A renormalized lower bound for the O'Brien–Fendley chain

Each site n ∈ ℤ has a spin ½, with Pauli matrices Xₙ, Yₙ, Zₙ, and

H = Σₙ [−XₙXₙ₊₁ − Zₙ + ZₙXₙ₊₁Xₙ₊₂ + XₙXₙ₊₁Zₙ₊₂].

Bound the ground-state energy per site, e, by consistent marginals that a matrix-product tensor compresses.

Bounds are rounded outwards (lower ones down, upper ones up). Gaps come from the printed numbers.

Take the matrix-product state with A(↑) = [[−15, −7], [7, −12]] and A(↓) = [[20, −4], [4, 3]]. On the entries 11, 12, 22 of a symmetric M, its transfer map M → ΣAMAᵀ is [[625, 50, 65], [−25, 175, 72], [65, −144, 153]], with leading eigenvalue 632.84. Contracting with the left and right fixed points [[0.873, 0.028], [0.028, 0.127]] and [[0.873, −0.028], [−0.028, 0.127]] (shown rounded) gives ⟨XₙXₙ₊₁⟩ = 0.80521, ⟨Zₙ⟩ = −0.28615, ⟨ZₙXₙ₊₁Xₙ₊₂⟩ = −0.35366 and ⟨XₙXₙ₊₁Zₙ₊₂⟩ = −0.35366, so e ≤ −1.2263. Bond dimension χ = 48 gives e ≤ −1.2484. The best product state found has −1.1578, which puts the correlation energy at about 0.0906. Gaps to −1.2484, in brackets below, are fractions of that.

Minimizing the energy over density matrices of a window whose left and right marginals agree gives e ≥ −2.00001 on 3 sites (830%), −1.598 on 4 (386%), −1.380 on 5 (145%), −1.298 on 6 (55%), −1.292 on 7 (48%) and −1.292 on 8 (48%), the last in 13 s.

Beyond six sites, keep only ω = (1⊗W⊗1)ρ(1⊗W⊗1)ᵀ, of side 4χ², where W sends the inner spins to the product of their matrices: ↑↑ → [[176, 189], [−189, 95]], ↑↓ → [[−328, 39], [92, −64]], ↓↑ → [[−328, −92], [−39, −64]], ↓↓ → [[384, −92], [92, −7]], and so on. If R and L multiply in one more spin's matrix on the right and on the left, the next length's ω′ ⪰ 0 has tr_right ω′ = (1⊗R)ω(1⊗R)ᵀ and tr_left ω′ = (L⊗1)ω(L⊗1)ᵀ. The state is also averaged over the rotation by π about z, which the six-site ρ must respect. The true state meets all these conditions whatever the tensor, so each entry below is a lower bound on e. A column ends when it stalls, closes the gap or grows costly.

sites | side of ρ | the tensor above | a χ = 3 tensor with energy −1.2457 | a χ = 4 tensor with energy −1.2466
8 | 256 | −1.294 (50%), 0.1 s | −1.292 (48%), 0.3 s | −1.292 (48%), 3 s
12 | 4096 | −1.292 (48%), 0.2 s | −1.270 (24%), 0.8 s | −1.263 (16%), 13 s
16 | 65536 | −1.291 (47%), 0.2 s | −1.268 (22%), 1 s | −1.2574 (9.9%), 27 s
24 | 2²⁴ | not run | −1.268 (22%), 4 s | −1.2561 (8.5%), 41 s

Compression leaves a gap of 0.0077 at best in this table, 5.7 times smaller than the 0.0436 of eight full sites. A random χ = 2 tensor gives −1.297 (54%) on 12 sites. Altogether −1.2561 ≤ e ≤ −1.2484. The lower bound comes from the table's entry for 24 sites and χ = 4, and the upper from the state with χ = 48, by separate certificates that are not printed.

uncertified mean | optimum on 24 sites, χ = 4 | a trial state of large χ
XₙXₙ₊₁ | 0.3232 | 0.7608
Zₙ | 0.1451 | −0.2600
ZₙXₙ₊₁Xₙ₊₂ | −0.3939 | −0.3738
XₙXₙ₊₁Zₙ₊₂ | −0.3939 | −0.3738